Counting the levels of the smeared Cornell potential for charmonium

In the continuum in three dimensions, H = −0.625∇² + V(r), in GeV and GeV⁻¹, for two quarks of mass 1.6, with V(r) = −0.6 erf(0.5r)/r + 0.18r. For E = 2.2, 1.8 and 1.3, limit the number N(ℓ) of levels below E with angular momentum ℓ, and the total Σ(2ℓ + 1)N(ℓ).

Limits and their constants are rounded outwards to the digits shown (lower ones down, upper ones up), before being turned into whole counts. The tables' limits and the percentages come from the printed numbers.

In t = ln r, N(ℓ) counts the levels of −d²/dt² − q below −λ², where λ = ℓ + ½ and q = r²(E − V)/0.625. At E = 2.2, q = 0.032r(110r − 9r² + 30 erf(0.5r)), which peaks at r ≈ 8.3 and vanishes at 12.5. As q ≤ 85.79 ≤ 9.5², only ℓ ≤ 8 can count (Hardy). Each nodal interval needs its own share of ∫q₊^p dt, where q₊ = max(q, 0) (Bargmann for p = 1, otherwise Glaser–Martin–Grosse–Thirring):
∫q₊ dt ≈ 98.417, times 1/2, gives N ≤ 49.21/λ
∫q₊² dt ≈ 5696.4, times 3/16, gives N ≤ 1069/λ³
∫q₊⁴ dt ≈ 2.8900×10⁷, times 945/8192, gives N ≤ 3334000/λ⁷
Solvable wells in t, with y ∝ r^b, give both limits. Morse's c + A(2y − y²) has ⌈(√A − √(λ² − c))/|b| − ½⌉ levels. A negative count means none. Interval arithmetic proves:
(a) Aimed at ℓ = 0, y = (r/8.3)² allows q ≥ 85(2y − y²), so N ≥ ⌈4.109 − λ/2⌉.
(b) Aimed at ℓ = 0, y = (r/8.3)^(3/2) allows q ≤ 87(2y − y²), so N ≤ ⌈5.719 − 2λ/3⌉.
The table has the three integral limits that depend on λ, which are to be rounded down, and the lettered ones, which are to be rounded up. Then come the range that all the limits prove, and the true N from a validated node count.
ℓ | p=1 | p=2 | p=4 | (a) | (b) | proved | N
0 | 98.5 | 8560 | 427000000 | 3.85 | 5.39 | 4–6 | 5
1 | 32.9 | 317 | 196000 | 3.35 | 4.72 | 4–5 | 4
2 | 19.7 | 68.5 | 5470 | 2.85 | 4.06 | 3–5 | 4
3 | 14.1 | 24.94 | 519 | 2.35 | 3.39 | 3–4 | 3
4 | 10.94 | 11.8 | 89.3 | 1.85 | 2.72 | 2–3 | 3
5 | 8.95 | 6.43 | 21.9 | 1.35 | 2.06 | 2–3 | 2
6 | 7.58 | 3.90 | 6.81 | 0.85 | 1.39 | 1–2 | 2
7 | 6.57 | 2.54 | 2.50 | 0.35 | 0.72 | 1 | 1
8 | 5.79 | 1.75 | 1.04 | −0.15 | 0.06 | 0–1 | 0
The total, 148, is bracketed by 4 + 12 + 15 + 21 + 18 + 22 + 13 + 15 = 120 and 6 + 15 + 25 + 28 + 27 + 33 + 26 + 15 + 17 = 192. For ℓ ≤ 8, Bargmann alone allows 831, and all the integrals 629. Numerically, as λ rises from ½, N drops at λ ≈ 1.35, 3.18, 4.95, 6.69 and 8.41. These have Σλ ≈ 24.58 and Σλ³ ≈ 1050, which are 50% and 98% of their Lieb–Thirring limits, 49.21 and 1069.

At E = 1.8, q = 0.096r(30r − 3r² + 10 erf(0.5r)), which peaks at r ≈ 6.8 and vanishes at 10.3. As q ≤ 49.15 ≤ 7.5², only ℓ ≤ 6 can count. The integrals are about 56.673, 1882.1 and 3135700, so N ≤ 28.34/λ, 352.9/λ³ and 361800/λ⁷.
(a) Aimed at ℓ = 0, y = (r/6.8)² allows q ≥ 49(2y − y²), so N ≥ ⌈3.000 − λ/2⌉.
(b) Aimed at ℓ = 0, y = (r/6.8)^(3/2) allows q ≤ 50(2y − y²), so N ≤ ⌈4.215 − 2λ/3⌉.
ℓ | p=1 | p=2 | p=4 | (a) | (b) | proved | N
0 | 56.7 | 2830 | 46400000 | 2.75 | 3.89 | 3–4 | 4
1 | 18.9 | 105 | 21200 | 2.25 | 3.22 | 3–4 | 3
2 | 11.4 | 22.6 | 593 | 1.75 | 2.55 | 2–3 | 3
3 | 8.10 | 8.24 | 56.3 | 1.25 | 1.89 | 2 | 2
4 | 6.30 | 3.88 | 9.69 | 0.75 | 1.22 | 1–2 | 1
5 | 5.16 | 2.13 | 2.38 | 0.25 | 0.55 | 1 | 1
6 | 4.36 | 1.29 | 0.74 | −0.25 | −0.11 | 0 | 0
The total, 62, is bracketed by 3 + 9 + 10 + 14 + 9 + 11 = 56 and 4 + 12 + 15 + 14 + 18 + 11 = 74.

At E = 1.3, q = 0.032r(65r − 9r² + 30 erf(0.5r)), which peaks at r ≈ 5.0 and vanishes at 7.66. As q ≤ 20.81 ≤ 5.5², only ℓ ≤ 4 can count. The integrals are about 24.145, 340.74 and 102000, so N ≤ 12.08/λ, 63.89/λ³ and 11770/λ⁷.
(a) Aimed at ℓ = 3, y = (r/5)² allows q ≥ −0.21 + 21(2y − y²), so N ≥ ⌈1.791 − √(λ² + 0.21)/2⌉.
(b) Aimed at ℓ = 0, y = (r/5.2)² allows q ≥ 20(2y − y²), so N ≥ ⌈1.736 − λ/2⌉.
(c) Aimed at ℓ = 0, y = (r/5)^(3/2) allows q ≤ 21(2y − y²), so N ≤ ⌈2.556 − 2λ/3⌉.
ℓ | p=1 | p=2 | p=4 | (a) | (b) | (c) | proved | N
0 | 24.2 | 512 | 1510000 | 1.45 | 1.48 | 2.23 | 2–3 | 2
1 | 8.06 | 18.94 | 689 | 1.006 | 0.98 | 1.56 | 2 | 2
2 | 4.84 | 4.09 | 19.3 | 0.52 | 0.48 | 0.89 | 1 | 1
3 | 3.46 | 1.50 | 1.83 | 0.02 | −0.02 | 0.23 | 1 | 1
4 | 2.69 | 0.71 | 0.32 | −0.48 | −0.52 | −0.44 | 0 | 0
The total, 20, is bracketed by 2 + 6 + 5 + 7 = 20 and 3 + 6 + 5 + 7 = 21.